Casimir inequalities for a spin-½ Heisenberg strip with five sites, one triangle and one pendant spin per cell

Each cell n ∈ ℤ has spins aₙ, bₙ, cₙ, dₙ and fₙ of length ½ (ħ = 1), and

H = Σₙ [aₙ·bₙ + bₙ·cₙ + 2 aₙ·cₙ + bₙ·dₙ + cₙ·aₙ₊₁ + dₙ·fₙ].

Bound the ground-state energy per cell, e, in exact rationals by adding angular momenta.

Bounds and percentage ranges are rounded outwards (lower ends down, upper ends up). The gap and percentages come from the printed bounds.

Averaged over n, let x = ⟨aₙ·bₙ + bₙ·cₙ⟩/2, y = ⟨aₙ·cₙ⟩, z = ⟨bₙ·dₙ⟩, u = ⟨cₙ·aₙ₊₁⟩ and v = ⟨dₙ·fₙ⟩, so that e = 2x + 2y + z + u + v. A block here is two groups of spins, with one coupling inside each and one between them. The pairs in a group of total length A add up to [A(A + 1) − Σs(s + 1)]/2, and groups of lengths A ≥ B have a scalar product in [−B(A + 1), AB]. A block's lowest level, averaged over its images under the lattice's symmetries, is a linear inequality on the means, and a linear program combines these.

Single bonds give x ≥ −3/4, y ≥ −3/4, z ≥ −3/4, u ≥ −3/4 and v ≥ −3/4, so e ≥ −3/2 − 3/2 − 3/4 − 3/4 − 3/4 = −21/4 = −5.25.

Blocks of three spins:
- (a₁ + b₁ + c₁)² ≥ 3/4 (spin ½ or more) puts its three pairs' sum at or above (3/4 − 3×3/4)/2, so 2x + y ≥ −3/4 (the last optimum had −9/4).
- c₁·(a₁ + a₂) ≥ −½×(1 + 1), so y + u ≥ −1 (was −3/2).
- d₁·(b₁ + f₁) ≥ −½×(1 + 1), so z + v ≥ −1 (was −3/2).
Then e = (2x + y) + (y + u) + (z + v) ≥ −3/4 − 1 − 1 = −11/4 = −2.75. An optimal point is x = −1/4, y = −1/4, z = −3/4, u = −3/4, v = −1/4. Such blocks of four, five or six gain nothing in x, y, z, u and v alone.

All two-group blocks of up to six among seven consecutive spins (ordered a₁, b₁, c₁, d₁, f₁, a₂, …), with 22 unknowns, stay at −11/4.

From above, take products of blocks in which two groups at full length are coupled to their least total spin. The projection theorem gives the moments, and a bond between blocks has their product. Periods of 1 and 2 cells were searched.
- Single spins, repeated every cell: point a₁, d₁ up and b₁, c₁, f₁ down. Then x = (−1/4 + 1/4)/2 = 0, y = −1/4, z = −1/4, u = −1/4 and v = −1/4, so e ≤ −5/4 = −1.25.
- Pairs, repeated every cell: couple a₁ with c₁ to a singlet, so that ⟨a₁·c₁⟩ = −3/4; likewise d₁ with f₁; point b₁ up. Then x = 0, y = −3/4, z = 0, u = 0 and v = −3/4, so e ≤ −9/4 = −2.25.
- Up to five spins, repeated every cell: couple a₁ with c₁ to a singlet, so that ⟨a₁·c₁⟩ = −3/4; couple b₁ + f₁ (spin 1) with d₁ to total spin ½, pointing up, so that, for example, ⟨b₁·d₁⟩ = −1/2, ⟨bᶻ₁⟩ = 1/3 and ⟨dᶻ₁⟩ = −1/6. Then x = 0, y = −3/4, z = −1/2, u = 0 and v = −1/2, so e ≤ −5/2 = −2.5.

Numerically, locally translation-invariant density matrices on 11 spins certify e ≥ −2.578 (0.7 s for the best cluster tried), and a matrix-product state of bond dimension 32 certifies e ≤ −2.560 (5 s). The gap between the rational bounds −11/4 and −5/2 is 0.250, about 9.8% of |e| ≈ 2.560. By the numerical bounds, the rational lower bound's own error is 68 to 76% of that gap.

The matrix-product state has x = −0.009, y = −0.705, z = −0.495, u = −0.133 and v = −0.504 (uncertified). Its excess over −11/4 is the sum of each inequality's slack times its multiplier:

inequality | slack | multiplier | product
2x + y ≥ −3/4 | 0.027 | 1 | 0.027
y + u ≥ −1 | 0.162 | 1 | 0.162
z + v ≥ −1 | 0.001 | 1 | 0.001

These products, from the rounded means, add up to 0.190.

With coupling J on the x, z, u and v bonds, e = 2Jx + 2y + Jz + Ju + Jv. Other blocks then matter too:
- c₁·(b₁ + a₂) ≥ −½×(1 + 1), so x + u ≥ −1.
- b₁·(a₁ + c₁) ≥ −½×(1 + 1), so x ≥ −1/2.

J | optimal x, y, z, u, v | e ≥
0 to 1 | 0, −3/4, −1/4, −1/4, −3/4 | −3/2 − (5/4)J
1 to 4 | −1/4, −1/4, −1/4, −3/4, −3/4 | −1/2 − (9/4)J
4 to 8 | −1/2, 1/4, −1/4, −1/2, −3/4 | 1/2 − (5/2)J